Young-diagram inequalities for an SU(4) strip with three sites, five squares and one pendant site per cell

For each n ∈ ℤ, the sites aₙ, bₙ and cₙ have four states (colours), P swaps two sites, and

H = Σₙ [P(aₙ, bₙ) + P(aₙ, cₙ) + P(cₙ, aₙ₊₂) + P(aₙ, aₙ₊₁) + P(cₙ, cₙ₊₁)].

Bound the ground-state energy per cell, e, in exact rationals.

Bounds are rounded outwards (lower ones down, upper ones up), but values after ≈ are rounded to the nearest. The gap and percentages come from the printed bounds.

Averaged over n, let x = ⟨P(aₙ, bₙ)⟩, y = ⟨P(aₙ, cₙ) + P(cₙ, aₙ₊₂)⟩/2, z = ⟨P(aₙ, aₙ₊₁)⟩ and u = ⟨P(cₙ, cₙ₊₁)⟩, so that e = x + 2y + z + u. A block here is two groups of sites, with one coupling inside each and one between them. The sum P(A) of all swaps in a group equals Σ(column − row) over the boxes of its Young diagram, which has at most four rows and is written by row lengths. The swaps across are P(A; B) = P(A ∪ B) − P(A) − P(B), and α⊗β → γ gives the diagrams of A, B and A ∪ B. A block's lowest level, averaged over its images under the lattice's symmetries, is a linear inequality on the means, and a linear program combines these.

Single bonds give x ≥ −1, y ≥ −1, z ≥ −1 and u ≥ −1, so e ≥ −1 − 2 − 1 − 1 = −5. Such blocks of three or four gain nothing in x, y, z and u alone.

Blocks of five sites:
- P(a₁, c₂, a₃; c₁, a₂) is least for [21]⊗[11] → [2111], at −5 − 0 + 1 = −4, so 3y + 2z + u ≥ −4 (the last optimum had −6).
- P(c₁, a₂, c₃; c₂, a₃) is least for [21]⊗[11] → [2111], at −5 − 0 + 1 = −4, so 3y + z + 2u ≥ −4 (was −6).
Then e = x + (1/3)(3y + 2z + u) + (1/3)(3y + z + 2u) ≥ −1 − 4/3 − 4/3 = −11/3 ≈ −3.6667. An optimal point is x = −1, y = −2/3, z = −2/3, u = −2/3.

Blocks of six sites:
- P(c₁, a₂, c₃, a₄; c₂, a₃) is least for [211]⊗[2] → [2211], at −5 + 2 − 1 = −4, tied with [22]⊗[11] → [2211], [22]⊗[2] → [222] and [31]⊗[11] → [3111], so 2y + z + u ≥ −2 (was −8/3).
Then e = x + (2y + z + u) ≥ −1 − 2 = −3. An optimal point is x = −1, y = 0, z = −1, u = −1.

All two-group blocks of up to six among nine consecutive sites (ordered a₁, b₁, c₁, a₂, …), with 18 unknowns, stay at −3.

From above, take products of antisymmetrized blocks. A swap is −1 inside one, and between blocks its mean is the chance of equal colours. Periods of 1, 2, 3 and 4 cells were searched.
- Single sites, repeated every two cells: give colour 1 to a₁, b₂, c₂ and colour 2 to b₁, c₁, a₂. Then x = 0, y = 0, z = 0 and u = 0, so e ≤ 0.
- Pairs, repeated every two cells: antisymmetrize a₁b₁ in colours {1, 2} and a₂b₂ in colours {3, 4}; give colour 1 to c₂ and colour 3 to c₁. Then x = −1, y = 0, z = 0 and u = 0, so e ≤ −1.
- Up to four sites, repeated every three cells: antisymmetrize a₂b₂a₃b₃ in a singlet and c₂c₃a₄c₄ in a singlet; give colour 1 to b₁. Then x = (1/4 − 2×1)/3 = −7/12, y = (−2×1 + 4×1/4)/6 = −1/6, z = (2×1/4 − 1)/3 = −1/6 and u = (1/4 − 2×1)/3 = −7/12, so e ≤ −5/3 ≈ −1.6667.

Numerically, weighted clusters of 8 sites certify e ≥ −2.943 (0.4 s for the best cluster tried), and a matrix-product state of bond dimension 32 certifies e ≤ −2.225 (25 s). The gap between the rational bounds −3 and −5/3 is 1.33, about 38% of the best upper bound's depth below the infinite-temperature energy of 1.25.

The matrix-product state has x = −0.835, y = −0.358, z = −0.249 and u = −0.425 (uncertified).

With coupling J on the u bonds, e = x + 2y + z + Ju. Other blocks then matter too:
- P(c₁, a₂, b₃, c₃, a₄; a₃) is least for [221]⊗[1] → [2211], at −5 + 2 = −3, tied with [311]⊗[1] → [3111], so x + 2y + 2z ≥ −3.

J | optimal x, y, z, u | e ≥
0 to 1 | −1, −1, 0, 0 | −3
1 to 4 | −1, 0, −1, −1 | −2 − J